Barta bounds for the even (1,1) level of charges 3 and 1 in a plane at R = 4

An electron in ℝ² has H = −½Δ − 3/r_A − 1/r_B in atomic units, with A and B fixed 4 apart. With ξ = (r_A+r_B)/4 and η = (r_B−r_A)/4, the even (1,1) state is f(ξ)g(η), where f has one node and g has one node. We enclose its energy E without any integral.

Bounds are rounded outwards (lower ones down, upper ones up). Gaps come from the printed bounds.

For E = −(1/8)p², 2r_Ar_B(H−E) acts on fg as the sum of
X = −(ξ²−1)∂² − ξ∂ + p²(ξ²−1) − 16ξ and Y = −(1−η²)∂² + η∂ + p²(1−η²) − 8η.
X's second eigenvalue α and Y's second β grow with p and cancel at this level, so α + β ≥ 0 at some p proves E ≥ −(1/8)p². Barta's inequality, applied between the nodes, keeps them within the ranges of Xf/f and Yg/g for trial functions with the right numbers of nodes. These ratios have poles unless Xf and Yg vanish at the nodes.

From below, take p = 2.78, t = (ξ−1)/(ξ+1) in [0,1), and f = (ξ+1)^(2.378) e^(−2.78ξ)h(t). Then Xf/f has the term (5.56×2.878 − 16)ξ ≥ 0.00168, and the rest is −14.4107 − 4.4659t − [t(1−t)²h″ + (0.5 − 8.364t − 3.256t²)h′]/h. Put h = (t−0.0596)exp(∫v dt) with v ≈ 0.0954, which makes Xf vanish at 0.0596. That makes the rest
−6.0691 − 0.0504t + 0.1381t² − 0.0091t³,
whose turning and end values are −6.0691 at t = 0, −6.0738 at 0.19 and −5.9906 at 1. Adding the ξ term's 0.00168, α ≥ −6.073.
Put g = (η−0.914)exp(∫v dη) with v = ℓ + (η−0.914)(0.18), where ℓ ≈ 2.7764 has the least degree that makes Yg vanish at 0.914. Then Yg/g = 7.7284 − 8η − 7.7284η² − (1−η²)(7.0017 + 0.9403η + 0.0324η²) + η(2.6118 + 0.18η) − (−5.7152 − 5.5527η − 0.36η²), the last bracket coming from differentiating the factor (η−0.914). That is
6.4419 − 0.7757η − 0.2191η² + 0.9403η³ + 0.0324η⁴,
whose turning and end values are 6.0906 at η = −1, 6.6623 at −0.46, 6.1049 at 0.60 and 6.4197 at 1. So β ≥ 6.090, α + β ≥ 0.017, and E ≥ −(1/8)(2.78)² ≥ −0.967. Here and below, coefficients are shown rounded, but each step and value uses the exact ones.

From above, take p = 2.7615, and f = (ξ+1)^(2.3969) e^(−2.7615ξ)h(t). Then Xf/f has the term (5.523×2.8969 − 16)ξ ≤ −0.0004213, and the rest is −14.4365 − 4.5467t − [t(1−t)²h″ + (0.5 − 8.2522t − 3.2938t²)h′]/h. Put h = (t−0.06034)exp(∫v dt) with v ≈ 0.0932, which makes Xf vanish at 0.06034. That makes the rest
−6.1967 − 0.1310t + 0.1379t² − 0.0087t³,
whose turning and end values are −6.1967 at t = 0, −6.2288 at 0.50 and −6.1985 at 1. Adding the ξ term's −0.0004213, α ≤ −6.197.
Put g = (η−0.9127)exp(∫v dη) with v = ℓ + (η−0.9127)(0.019), where ℓ ≈ 2.7330 has the least degree that makes Yg vanish at 0.9127. Then Yg/g = 7.6259 − 8η − 7.6259η² − (1−η²)(7.3937 + 0.1032η + 0.0004η²) + η(2.7156 + 0.019η) − (−5.9508 − 5.4660η − 0.038η²)
= 6.1830 + 0.0784η − 0.1755η² + 0.1032η³ + 0.0004η⁴,
whose turning and end values are 5.8262 at η = −1, 6.1935 at 0.31, 6.1863 at 0.82 and 6.1894 at 1. So β ≤ 6.194, α + β ≤ −0.003, and E ≤ −(1/8)(2.7615)² ≤ −0.9532.

At p = 2.78, α's floor −6.073 becomes −16.75 with the node 0.0596 at 0.0496 and −7.64 with the node 0.0596 at 0.0696. At p = 2.78, β's floor 6.090 becomes 1.08 with the node 0.914 at 0.864, −23.48 with the node 0.914 at 0.964 and 5.74 without the coefficient 0.18. Without (ξ+1)^(2.378), Xf/f would fall like −13.22ξ and give no bound.

Tuning p, the nodes and the polynomials in the two exponents, of the listed degrees in t and η, gives these bounds on E. It starts from a fit to the finite-difference results below. The slack is how far the floors lie under α and β at the true p.
degrees | lower | upper | gap/(−E) | slack under α, β | time
1, 1 | −0.986 | −0.952 | 3.6% | 0.002, 0.3 | 60 ms
1, 2 | −0.965 | −0.953 | 1.3% | 0.002, 0.1 | 50 ms
2, 3 | −0.9573 | −0.9548 | 0.26% | 0.0002, 0.03 | 70 ms
2, 4 | −0.95580 | −0.95497 | 0.087% | 0.0002, 0.01 | 70 ms
3, 5 | −0.95528 | −0.95503 | 0.026% | <10⁻⁶, 0.003 | 70 ms
4, 7 | −0.955130 | −0.955105 | 0.0026% | <10⁻⁶, 0.0002 | 0.1 s
5, 9 | −0.95511831 | −0.95511771 | 6.3×10⁻⁵% | <10⁻⁶, 5×10⁻⁶ | 0.1 s

Finite differences, uncertified, give E ≈ −0.955118 and α = −β ≈ −6.193, with f vanishing at t ≈ 0.060 and g vanishing at η ≈ 0.913.